⁶⁷Zn in the p3/2–f5/2–p1/2 shell model with a Gaussian force

⁶⁷Zn is modelled as two protons and nine neutrons outside an inert ⁵⁶Ni core, in the finite basis of the orbits 1p3/2, 0f5/2 and 1p1/2 at ε = 0, 0.8 and 1.1 MeV. They interact only through the force v exp(−r₁₂²/(0.6 b)²), for oscillator orbitals of length b, with v = −60, −60, 12 and 12 MeV in triplet-even, singlet-even, triplet-odd and singlet-odd states. Bound the ground-state energy E, the lowest of 1,935 levels.

Bounds are rounded outwards (lower ones down, upper ones up). Gaps come from the printed numbers, and each set of other percentages is rounded to sum to 100%, counting any unlisted rest.

Diagonal elements of the interaction V, in MeV:
p3/2–p3/2, J = 0…3: −1.27, −0.75, −0.29, −1.03
p3/2–f5/2, J = 1…4: −1.26, −0.53, −0.32, −0.54 (T = 0) and 0.11, −0.06, 0.01, −0.42 (T = 1)
p3/2–p1/2, J = 1, 2: −1.33, −1.03 (T = 0) and 0.08, −0.66 (T = 1)
f5/2–f5/2, J = 0…5: −1.21, −0.72, −0.30, −0.49, −0.13, −0.99
f5/2–p1/2, J = 2, 3: −0.28, −0.79 (T = 0) and −0.38, 0.04 (T = 1)
p1/2–p1/2, J = 0, 1: −0.59, −0.82
Between J = 0 pairs in p3/2, f5/2, p1/2, V ≈ [−1.27, −0.58, −0.96; −0.58, −1.21, −0.38; −0.96, −0.38, −0.59].

Average over all determinants of protons (p3/2)², neutrons (p3/2)⁴ (f5/2)⁵. Pair counts times means of the unrounded V, isospin 0 then 1, are 5·(−0.9478) + 10·(−0.4522) for p3/2–p3/2, 5·(−0.5639) + 25·(−0.1513) for p3/2–f5/2 and 10·(−0.2584) for f5/2–f5/2. With Σε = 4, this centroid gives E ≤ −14.44.

H is the sum over 55 pairs of V + (ε₁ + ε₂)/10, whose lowest eigenvalues, with their (J, T), are at least −2.275 (0, 1), −1.993 (1, 0), −1.556 (1, 0) and −1.104 (2, 1). So E ≥ 55·(−2.275) ≥ −125.13. By Sasaki's bound one pair state holds at most (11 − 1)/2 = 5 pairs, so filling the multiplets gives E ≥ 15·(−2.275) + 15·(−1.993) + 15·(−1.556) + 10·(−1.104) ≥ −98.40.

Minimizing ⟨H⟩ over two-body density matrices that obey necessary conditions gives a lower bound. Coupled to good angular momentum, the matrix has 63 entries, with ⟨T²⟩ ≥ 63/4. D, Q and G require ⟨O†O⟩ ≥ 0 for O = aa, a†a† and a†a, and T1 and T2 require ⟨O†O + OO†⟩ ≥ 0 for a†a†a† and a†a†a, in blocks labelled by the rank and isospin of O. Where a row's optimum clearly violates a block not yet imposed, one is named. The last row gives up isospin averaging, to fix exactly Z = 2 valence protons.
conditions | blocks, largest size | E ≥ | gap | violated eigenvalue | time
D | 10, 5 | −125.08 | 2274% | G(1, 0): −6.6 | 30 ms
DQ | 20, 5 | −120.51 | 2176% | G(1, 0): −4.5 | 40 ms
DG | 22, 8 | −25.14 | 130% | Q(1, 0): −0.16 | 50 ms
DQG | 32, 8 | −24.90 | 124% | T2(3/2, 1/2): −0.23 | 70 ms
+T1 | 45, 22 | −22.90 | 82% | T2(5/2, 1/2): −0.11 | 0.2 s
+T2 | 60, 66 | −21.91 | 60% | – | 1 s
+sharp Z | 64, 130 | −19.97 | 19% | – | 17 s
From above, Hartree–Fock (0.1 s) gives −18.24 and diagonalization (1,935 states, 0.1 s) gives −19.10. So −19.97 ≤ E ≤ −19.10 MeV, with the lower bound from the +sharp Z row, whose own certificate isn't printed. Gaps to that upper bound are shares of 4.66 MeV, the trial state's gain below the centroid.

In the trial state, the DQG certificate's squares make up its gap of 5.80 MeV (G 70%, D 29%, Q 1%). Of its 12 G blocks, these matter most. Listed, from unrounded values, are the lowest eigenvalue at the DQ optimum, the MeV lost if the block is dropped, its squares' value in the trial state, and the main transitions in its leading square.
block | eigenvalue | loss | value | transitions
(1, 0) | −4.50 | 9.5 | 0.53 | 26% p3/2→p3/2, 25% f5/2→f5/2, 16% f5/2→p3/2
(3, 0) | −4.50 | 2.2 | 0.37 | 68% f5/2→f5/2, 19% f5/2→p1/2, 7% p1/2→f5/2
(2, 0) | −4.50 | 1.6 | 0.29 | 35% f5/2→p3/2, 30% f5/2→p1/2, 12% p1/2→f5/2
(1, 1) | −1.17 | 1.1 | 1.85 | 32% p3/2→p3/2, 26% p1/2→p3/2, 21% f5/2→f5/2
(2, 1) | −1.17 | 0.16 | 0.87 | 31% p1/2→p3/2, 23% p3/2→p3/2, 22% f5/2→p1/2
(4, 0) | −4.11 | 0.11 | 0.15 | 72% f5/2→p3/2, 27% p3/2→f5/2

The orbits' occupations (uncertified), and the number of pairs in the fullest J = 0 isotriplet, with I the total spin:
optimum | p3/2 | f5/2 | p1/2 | pairs | ⟨I²⟩
DQ | 4.00 | 5.00 | 2.00 | 55.00 | −542.3
DQG | 4.89 | 4.06 | 2.05 | 2.78 | 0.02
+T1 | 5.01 | 4.15 | 1.84 | 2.56 | 0.005
+T2 | 5.82 | 2.69 | 2.49 | 2.25 | 0.5
Hartree–Fock | 5.71 | 3.02 | 2.27 | 1.81 | 12.2
diagonalization | 5.68 | 3.18 | 2.14 | 2.30 | 8.8
The +T2 optimum is still no state, as an odd number of nucleons has ⟨I²⟩ ≥ 3/4.

With ⟨H⟩ ≤ −19.1 added, the last rung proves that the lowest state has, on average, 4.46 to 5.99 nucleons in p3/2, 3.00 to 4.74 in f5/2 and 0.96 to 2.95 in p1/2. So f5/2 holds at least 0.26 fewer than the 5 of simple filling.